Ground-state bootstrap of coupled anharmonic modes

On the whole of ℝ⁴, with ħ = 1, H = ½(p_x² + p_y² + p_z² + p_w²) + V and
  V = −2x² + 0.5x⁴ + y² + y⁴ + z⁴ − 0.5w² + w⁴ − 0.5yw² − 0.1x³z − 0.5xz − 0.5y²z².
Bound the ground energy E₀ on both sides.

Bounds, including derived ones, are rounded outwards (lower ones down, upper ones up). Widths, growth factors and percentages come from the printed numbers.

The ground state is invariant under w → −w and (x, z) → (−x, −z). The partial derivatives of V are
  V_x = 2x³ − 0.3x²z − 4x − 0.5z
  V_y = 4y³ − yz² − 0.5w² + 2y
  V_z = −0.1x³ − y²z + 4z³ − 0.5x
  V_w = 4w³ − yw − w
Stationarity, ⟨[H, O]⟩ = 0, gives
  O = xp_x: ⟨p_x²⟩ = 2⟨x⁴⟩ − 0.3⟨x³z⟩ − 4⟨x²⟩ − 0.5⟨xz⟩
  O = yp_y: ⟨p_y²⟩ = 4⟨y⁴⟩ − ⟨y²z²⟩ − 0.5⟨yw²⟩ + 2⟨y²⟩
  O = zp_z: ⟨p_z²⟩ = −0.1⟨x³z⟩ − ⟨y²z²⟩ + 4⟨z⁴⟩ − 0.5⟨xz⟩
  O = wp_w: ⟨p_w²⟩ = 4⟨w⁴⟩ − ⟨yw²⟩ − ⟨w²⟩
  O = p_y: 4⟨y³⟩ − ⟨yz²⟩ − 0.5⟨w²⟩ + 2⟨y⟩ = 0
  O = xp_z − zp_x: −0.1⟨x⁴⟩ − 2⟨x³z⟩ + 0.3⟨x²z²⟩ − ⟨xy²z⟩ + 4⟨xz³⟩ − 0.5⟨x²⟩ + 4⟨xz⟩ + 0.5⟨z²⟩ = 0
So E₀ = ⟨ε⟩, with ε = 1.5x⁴ − 0.3x³z + 3y⁴ − 1.5y²z² + 3z⁴ + 3w⁴ − 1.25yw² − 4x² − xz + 2y² − w².

Every state has ⟨O†O⟩ ≥ 0, and the ground state also has ⟨O†[H, O]⟩ ≥ 0, as O cannot lower its energy. For O = ∂_x + W, with a polynomial W, these are ⟨P⟩ ≥ 0 and ⟨N⟩ ≥ 0, where
  P = xV_x + W² − W_x, N = ½V_xx − 2WV_x + 0.5|∇W|², and likewise in the other variables.

From below:
  O = ∂_x + 0.4x − 0.4z: P₁ = 2x⁴ − 0.3x³z − 3.84x² − 0.82xz + 0.16z² − 0.4
  O = ∂_y + 0.1 + 1.6y + 0.1y² − 0.3w²: P₂ = 4.01y⁴ − y²z² − 0.06y²w² + 0.09w⁴ + 0.32y³ − 1.46yw² + 4.58y² − 0.06w² + 0.12y − 1.59
  O = ∂_z − 0.4x + 1.4z: P₃ = −0.1x³z − y²z² + 4z⁴ + 0.16x² − 1.62xz + 1.96z² − 1.4
  O = ∂_w + w: P₄ = 4w⁴ − yw² − 1
  ε − 0.5P₁ − 0.5P₂ − 0.5P₃ − 0.5P₄ = 0.5x⁴ − 0.1x³z + 0.995y⁴ − 0.5y²z² + 0.03y²w² + z⁴ + 0.955w⁴ − 0.16y³ − 0.02yw² − 2.16x² + 0.22xz − 0.29y² − 1.06z² − 0.97w² − 0.06y + 2.195
This equals −0.9 + vᵀGv, where the positive pivots of G's Gaussian elimination show that it is a sum of squares:
  v = (w², z², y², xz, x², y, 1), G = [0.955, 0, 0.015, 0, 0, −0.01, −0.485; 0, 1, −0.25, 0, −0.01, 0, −0.53; 0.015, −0.25, 0.995, 0, 0, −0.08, −0.2; 0, 0, 0, 0.02, −0.05, 0, 0.11; 0, −0.01, 0, −0.05, 0.5, 0, −1.08; −0.01, 0, −0.08, 0, 0, 0.11, −0.03; −0.485, −0.53, −0.2, 0.11, −1.08, −0.03, 3.095], pivots ≈ 0.96, 1.0, 0.93, 0.020, 0.37, 0.10, 0.055
Hence E₀ ≥ −0.9.

From above:
  O = ∂_x + 1.1x − 0.1z: N₅ = −4.4x⁴ + 1.06x³z − 0.06x²z² + 11.8x² − 0.1z² − 1.39
  O = ∂_y + 2.6y: N₆ = −20.8y⁴ + 5.2y²z² + 2.6yw² − 4.4y² − 0.5z² + 4.38
  O = ∂_z − 0.1x + 2.7z: N₇ = −0.02x⁴ + 0.54x³z − 0.2xy²z + 0.8xz³ + 5.4y²z² − 21.6z⁴ − 0.1x² + 2.7xz − 0.5y² + 6z² + 3.65
  O = ∂_w + 2.8w: N₈ = −22.4w⁴ + 5.6yw² + 11.6w² − 0.5y + 3.42
  −ε − 0.36N₅ − 0.22N₆ − 0.2N₇ − 0.16N₈ + 0.02V_y = 0.088x⁴ − 0.1896x³z + 0.0216x²z² + 0.04xy²z − 0.16xz³ + 1.576y⁴ − 0.724y²z² + 1.32z⁴ + 0.584w⁴ + 0.08y³ − 0.02yz² − 0.218yw² − 0.228x² + 0.46xz − 0.932y² − 1.054z² − 0.866w² + 0.12y − 1.7404
This equals −2.9 + vᵀGv:
  v = (w², z², y², xz, x², y, 1), G = [0.584, 0, 0, 0, 0, −0.109, −0.433; 0, 1.32, −0.362, −0.08, −0.07, −0.01, −0.527; 0, −0.362, 1.576, 0.02, 0, 0.04, −0.49; 0, −0.08, 0.02, 0.1616, −0.0948, 0, 0.23; 0, −0.07, 0, −0.0948, 0.088, 0, −0.114; −0.109, −0.01, 0.04, 0, 0, 0.048, 0.06; −0.433, −0.527, −0.49, 0.23, −0.114, 0.06, 1.1596], pivots ≈ 0.58, 1.3, 1.5, 0.16, 0.021, 0.027, 0.074
Hence E₀ ≤ 2.9.

Give weight 1 to x, y, z and w and weight 2 to each momentum. Both conditions, for all O up to a total weight, and stationarity, for products of two such O, form a semidefinite program in the moments. Its least and greatest ⟨H⟩ bound E₀, and its duals are checked exactly. The width between the bounds is relative to the zero-point energy, E₀ − min V ≈ 3.67.

constraints | free moments | lower | upper | width | seconds
⟨V⟩ with position moments only | 25 | −2.5650 | none | — | 0.04
weight 2, without ⟨O†[H, O]⟩ ≥ 0 | 23 | −0.75 | none | — | 0.04
weight 2 (19 operators) | 33 | −0.75 | 2.54 | 0.90 | 0.06
weight 3 (55 operators) | 119 | 0.96 | 1.65 | 0.19 | 1
weight 4 (140 operators) | 293 | 1.0964 | 1.27 | 0.047 | 31

Trial states give E₀ ≤ 1.185 (Hartree product) and E₀ ≤ 1.1018 (26 oscillator states a variable).

With constraints left out at weight 3, each bound's distance from the opposite end of the best interval, [1.0964, 1.1018], grows by the factor in brackets:

restriction | lower | upper
momenta appear in no product | 0.74 (×2.6) | 2.51 (×2.6)
no O above weight 2 mixes variables | 0.80 (×2.1) | 1.67 (×1.0)
no O above weight 2 mixes three variables | 0.96 (×1.0) | 1.66 (×1.0)
⟨O†O⟩ only without momenta | −1.79 (×20) | 2.49 (×2.5)

The same constraints bound other means. The further columns are uncertified.

mean of | certified at weight 3 | a loose optimum at weight 2, without ⟨O†[H, O]⟩ ≥ 0 | Hartree product state
y | [0.031, 0.046] | 0.050 | 0.038
x² | [0.7, 1.9] | 2.223 | 1.59
y² | [0.236, 0.247] | 0.31 | 0.24
z² | [0.297, 0.385] | 0.58 | 0.34
w² | [0.308, 0.344] | 0.51 | 0.33
xz | [0.10, 0.45] | 0.69 | 0.27
z²w² | [0.091, 0.151] | 0.30 | 0.11
y²w² | [0.074, 0.097] | 0.16 | 0.080
x⁴ | [1.7, 4.6] | 4.948 | 3.82

The loose optimum has ⟨x⁴⟩/⟨x²⟩² = 1.00, while the true ratio is in [0.4, 9.4]. The covariance of x and z is in [0.10, 0.45], so they are correlated. A Gaussian with variances 0.2, 0.24, 0.26 and 0.31, centred at (−1.2, 0.03, −0.28, 0), gives E₀ ≤ 1.309, above the best upper bound by 5.6% of the zero-point energy.